Building the Kantorovich potential of three electrons on 6 sites of a simple cubic lattice

A finite lattice model has three electrons, at most one per site. The sites are A (1,1,0), B (1,2,0), C (1,0,1), D (2,0,1), E (0,1,1), F (1,1,1). The Coulomb pair energy 60/r is rounded to w = 60, 42, 35, 27, 24 at squared distances r² = 1, 2, 3, 5, 6. The mean occupations are ρ = A 0.25, B 0.65, C 0.85, D 0.2, E 0.25, F 0.8. A plan is a mixture of configurations (lists of occupied sites) with these means, and V is the least mean repulsion of any plan. No quantum state with these occupations has less.

The pair energies are
   B  C  D  E  F
A 60 42 35 42 60
B    27 24 35 42
C       60 42 60
D          27 42
E             60

Given any potential u on the sites, call a configuration's repulsion minus its sum of u its net energy. If c is the lowest of the 20 net energies, averaging gives V ≥ c + Σ u_i ρ_i. Start from the potential of ρ less the one unit of charge nearest the site (its own first), rounded: u = A 95, B 66, C 90, D 68, E 77, F 105. The lowest are ACE, ADE, with c = 126 − 95 − 90 − 77 = −136, so V ≥ −136 + 260 = 124.

If every lowest configuration has at most k electrons in a set S, but ρ(S) > k, raising u on S by δ gains δ(ρ(S) − k), until a fuller configuration ties. Each step scans many sets for an S with a large gain. It lists the configurations that are lowest, then one that ties with them soonest and its present net energy.
1. S = CDF has ρ = 1.85 but gets 1 from ACE, ADE. BCF has 2 there, at 129 − 66 − 90 − 105 = −132, so δ = 4. Now u = (95, 66, 94, 72, 77, 109), c = −140, V ≥ 127.4.
2. S = CDEF has ρ = 2.1 but gets 2 from ACE, ADE, BCF. DEF has 3 there, at 129 − 72 − 77 − 109 = −129, so δ = 11. Now u = (95, 66, 105, 83, 88, 120), c = −162, V ≥ 128.5.
3. S = CD has ρ = 1.05 but gets 1 from ACE, ADE, BCF, DEF. CDE has 2 there, at 129 − 105 − 83 − 88 = −147, so δ = 15. Now u = (95, 66, 120, 98, 88, 120), c = −177, V ≥ 129.25.
4. S = ACDF has ρ = 2.1 but gets 2 from ACE, ADE, BCF, CDE, DEF. ACD has 3 there, at 137 − 95 − 120 − 98 = −176, so δ = 1. Now u = (96, 66, 121, 99, 88, 121), c = −179, V ≥ 129.35.

The lowest configurations can now be mixed into ρ, and such a plan attains the bound:
probability | configuration | repulsion | sum of u
0.65 | BCF | 27 + 42 + 60 = 129 | 308
0.15 | ACE | 42 + 42 + 42 = 126 | 305
0.1 | DEF | 27 + 42 + 60 = 129 | 308
0.05 | ACD | 42 + 35 + 60 = 137 | 316
0.05 | ADF | 35 + 60 + 42 = 137 | 316
Hence V = 0.65·129 + 0.15·126 + 0.1·129 + 0.05·137 + 0.05·137 = 129.35, which is 31.26 below the mean field, Σ_{i<j} w_ij ρ_i ρ_j = 160.61. Relative to that 31.26, the gap was 17% initially, 6.2% after step 1, 2.7% after step 2 and 0.32% after step 3.

A state with this density exceeds V by its mean net energy above c. The next configurations are BDF (1 above), ACF (3 above), BCD (4 above), BCE (8 above), CEF (11 above) and BDE (12 above). So any state with this density, quantum or classical, whose repulsion is at most 129.45 has at least 90% of its probability on the eight lowest ones.